Two unequal rooms joined by three doors

The hard box 0 < x < 6, 0 < y < 5 has a thin hard wall at x = 4, open for 0 < y < 1, 2 < y < 3 and 4 < y < 5. Bound the lowest levels of the continuum −∇².

Bounds, including those on the lowest level's shift, are rounded outwards (lower ones down, upper ones up). Gaps, percentages and the shift come from the printed numbers.

Without the wall, the first levels are 61π²/900 = 0.6689 and 34π²/225 = 1.491. With the doors shut, the first is 41π²/400 = 1.011634. At energy E, the mode sin qy with q = mπ/5 has κ = √(q² − E), and with unit value at the wall and zero at both ends, its slope drops there by D = κ(coth 4κ + coth 2κ).

Weinstein's method lowers the levels by relaxing ψ = 0 on the wall to the single condition ∫gψ dy = 0. Take g = 6 on (1, 1.25), 5 on (1.25, 1.75), 12 on (1.75, 2), 12 on (3, 3.25), 5 on (3.25, 3.75) and 6 on (3.75, 4), so that G = ∫g sin qy dy = [6 cos(q) − cos(5q/4) + 7 cos(7q/4) − 12 cos(2q) + 12 cos(3q) − 7 cos(13q/4) + cos(15q/4) − 6 cos(4q)]/q. At E = 0.975:

m | κ | D | G | G²/D ≤
1 | 0.76172i | −7.982 | 11.512 | −16.60
3 | 1.6056 | 3.216 | 1.7479 | 0.95
5 | 2.9824 | 5.965 | −7.858 | 10.36
7 | 4.286 | 8.572 | 3.748 | 1.64
9 | 5.568 | 11.14 | −2.051 | 0.38
11 | 6.841 | 13.68 | 2.341 | 0.41
13 | 8.108 | 16.22 | 1.828 | 0.21
15 | 9.373 | 18.75 | −5.020 | 1.35
17 | 10.636 | 21.27 | 2.633 | 0.33
19 | 11.897 | 23.79 | −0.222 | 0.01

The modes that the table skips have G = 0. The later terms add at most 0.66, for a total of at most −0.3. A negative total means that the constraint removes the one level below E, so λ₁ ≥ 0.975. From above, let ψ solve −∇²ψ = Eψ in each room. Across the doors it is piecewise linear, with 0 at the ends and 1 at 0.5, 3 at 2.5 and 1 at 4.5. Its transform is F = [4 sin(q/2) − 2 sin(q) − 6 sin(2q) + 12 sin(5q/2) − 6 sin(3q) − 2 sin(4q) + 4 sin(9q/2)]/q². At E = 0.99:

m | κ | D | F | F²D ≤
1 | 0.771502i | −13.844 | 1.7942 | −44.56
3 | 1.601 | 3.207 | −0.641 | 1.32
5 | 2.980 | 5.960 | 2.0264 | 24.48
7 | 4.284 | 8.568 | −0.454 | 1.77
9 | 5.5666 | 11.133 | 0.8830 | 8.69
11 | 6.840 | 13.68 | −0.591 | 4.78
13 | 8.107 | 16.21 | 0.132 | 0.29
15 | 9.372 | 18.74 | −0.2252 | 0.96
17 | 10.635 | 21.27 | 0.020 | 0.01
19 | 11.897 | 23.79 | −0.005 | 0.01

The modes that the table skips have F = 0. The later terms add at most 1.13, for a total of at most −1.12. This has the sign of ∫|∇ψ|² − Eψ², so λ₁ ≤ 0.99. With several functions of each kind the sums become matrices, whose negative eigenvalues count the levels. The first row below starts afresh, with a constant g on each piece of wall and a single hat function in each door, and later rows subdivide these, most finely near the wall's tips. Levels that the first row already fixes to within 0.05% are left out.

functions g, ψ | λ₁ | λ₂ | λ₃ | λ₅ | λ₁'s gap/shift | time
2, 3 | 0.967 to 0.990 | 2.169 to 2.184 | 2.35 to 2.60 | 3.70 to 3.89 | 72% | 0.2 s
8, 7 | 0.9757 to 0.9840 | 2.174 to 2.180 | 2.451 to 2.536 | 3.775 to 3.837 | 26% | 0.2 s
16, 17 | 0.9784 to 0.9806 | 2.175 to 2.177 | 2.479 to 2.501 | 3.793 to 3.808 | 6.9% | 0.3 s
36, 41 | 0.97937 to 0.97954 | 2.176 to 2.177 | 2.489 to 2.491 | 3.799 to 3.801 | 0.53% | 0.5 s

The shift of λ₁ from the shut room is 0.03209 to 0.03227, and the table divides by the first. That is 9.4% of what removing the wall would give, with 60% of it open.